How densely can bosons fill a Landau level with some angular momenta forbidden?

Bosons with two flavours occupy one Landau level of the infinite plane, with magnetic length 1, and m is a pair's relative angular momentum. We bound the greatest filling ν, in particles per flux quantum, at which (a) no pair has m = 0; (b) no pair has m = 0, 2 or 4; (c) no pair has m = 0, 2, 3 or 4.

Ceilings on ν are rounded up, and ratios come from the printed numbers.

The guiding centres Rⱼ have a structure factor s = ⟨|Σⱼ exp(ik·Rⱼ)|²⟩/N ≥ 0, averaged over angles and without the mean density's peak. Write x = k² and [f] = ∫s f exp(−x/2) dx. A particle has on average aₘ = 2ν − 2(−1)ᵐ + [Lₘ] ≥ 0 partners of relative angular momentum m, with Laguerre's Lₘ(x). Swapping a pair's flavours gives (−1)ᵐ, so the SU(2) generators' structure factor, also nonnegative, has moments [Lₘ]′ = 3 + (1/2)aₘ for even m and −3 − (3/2)aₘ for odd m. A nonnegative function has a nonnegative moment, and adding amplitudes until only ν is left caps ν. Interval arithmetic proves each inequality for all x ≥ 0.

(a) a₀ = 0. Halperin's state, with powers 2 (like) and 1 (unlike), reaches ν = 2/3.
W = L₀ ≥ 0

So 0 ≤ [W] = 2 − 2ν, and ν ≤ 1.0000.

(b) a₀ = a₂ = a₄ = 0. Halperin's state, with powers 6 (like) and 5 (unlike), reaches ν = 2/11.
W = 0.4075L₀ + 0.228L₁ + 0.179L₂ + 0.099L₃ + 0.073L₄ + 0.021L₅ − 0.0035L₆ − 0.005L₇ = 0.999 − 1.224x + 0.9665x²/2 − 0.356x³/6 − 0.0495x⁴/24 + 0.105x⁵/120 − 0.0385x⁶/720 + 0.005x⁷/5040 ≥ 0
Y = 0.249L₀ + 0.152L₁ + 0.106L₂ + 0.066L₃ + 0.04L₄ + 0.018L₅ + 0.007L₆ = 0.638 − 0.854x + 0.829x²/2 − 0.546x³/6 + 0.235x⁴/24 − 0.06x⁵/120 + 0.007x⁶/720 ≥ 0

x | 0.5 | 1 | 2 | 2.1 | 4 | 7.4 | 7.5 | 10
W | 0.500 | 0.198 | 0.001 | 0.001 | 0.203 | 0.017 | 0.016 | 1.074
Y | 0.304 | 0.117 | 0.001 | 0.001 | 0.064 | 0.004 | 0.005 | 0.187

So 0 ≤ [W] + [Y]′ + 0.006a₅ + 0.005a₇ = 1.124 − 1.998ν, and ν ≤ 0.5626.

(c) a₀ = a₂ = a₃ = a₄ = 0. Halperin's state, with powers 6 (like) and 5 (unlike), reaches ν = 2/11.
W = 0.3925L₀ + 0.1455L₁ + 0.2045L₂ + 0.1565L₃ + 0.0865L₄ + 0.021L₅ − 0.003L₆ − 0.004L₇ = 0.9995 − 1.429x + 1.274x²/2 − 0.5125x³/6 + 0.0065x⁴/24 + 0.081x⁵/120 − 0.031x⁶/720 + 0.004x⁷/5040 ≥ 0
Y = 0.157L₀ + 0.097L₁ + 0.069L₂ + 0.039L₃ + 0.027L₄ + 0.014L₅ + 0.006L₆ = 0.409 − 0.566x + 0.578x²/2 − 0.407x³/6 + 0.187x⁴/24 − 0.05x⁵/120 + 0.006x⁶/720 ≥ 0

x | 0.5 | 1 | 1.6 | 2.1 | 4 | 6.3 | 9.3 | 16.7
W | 0.434 | 0.123 | 0.002 | 0.046 | 0.606 | 0.667 | 0.002 | 8.344
Y | 0.190 | 0.072 | 0.012 | 0.002 | 0.030 | 0.012 | 0.269 | 1.207

So 0 ≤ [W] + [Y]′ + 0.004a₇ = 1.05 − 1.999ν, and ν ≤ 0.5253.

Optimized ceilings on ν follow, first from the pair constraints up to a given m, and last with one group of them left out.

Constraints | (a) | (b) | (c) | Time
m ≤ 1 | 1.0000 | – | – | 0.01 s
m ≤ 3 | 1.0000 | – | – | 0.02 s
m ≤ 4 | – | 0.6667 | 0.5734 | 0.06 s
m ≤ 5 | 0.9565 | 0.6667 | 0.5734 | 0.06 s
m ≤ 7 | 0.9397 | 0.5534 | 0.5139 | 0.07 s
m ≤ 11 | 0.9341 | 0.5151 | 0.4801 | 0.1 s
m ≤ 15 | 0.9340 | 0.5085 | 0.4768 | 0.1 s
m ≤ 19 | 0.9334 | 0.5059 | 0.4752 | 0.2 s
m ≤ 19 without aₘ ≥ 0 | 0.9874 | 0.5608 | 0.5201 | –
m ≤ 19 without the flavour channel | 1.0001 | 1.0001 | 0.5672 | –

So the greatest filling lies (a) between 2/3 and 0.9334, a ratio of 1.40; (b) between 2/11 and 0.5059, a ratio of 2.78; (c) between 2/11 and 0.4752, a ratio of 2.61. With pair constraints alone, the relaxations' optima begin with these uncertified amplitudes, where 0 means under 0.0005:

m | 0 | 1 | 2 | 3 | 4 | 5 | 6 | 7 | 8 | 9
(a) aₘ | 0 | 2.84 | 2.86 | 0 | 2.39 | 0 | 7.14 | 0 | 0 | 0.73
(b) aₘ | 0 | 1.46 | 0 | 0.98 | 0 | 0 | 6.31 | 0 | 0.56 | 0
(c) aₘ | 0 | 1.76 | 0 | 0 | 0 | 0.53 | 5.08 | 0 | 0 | 0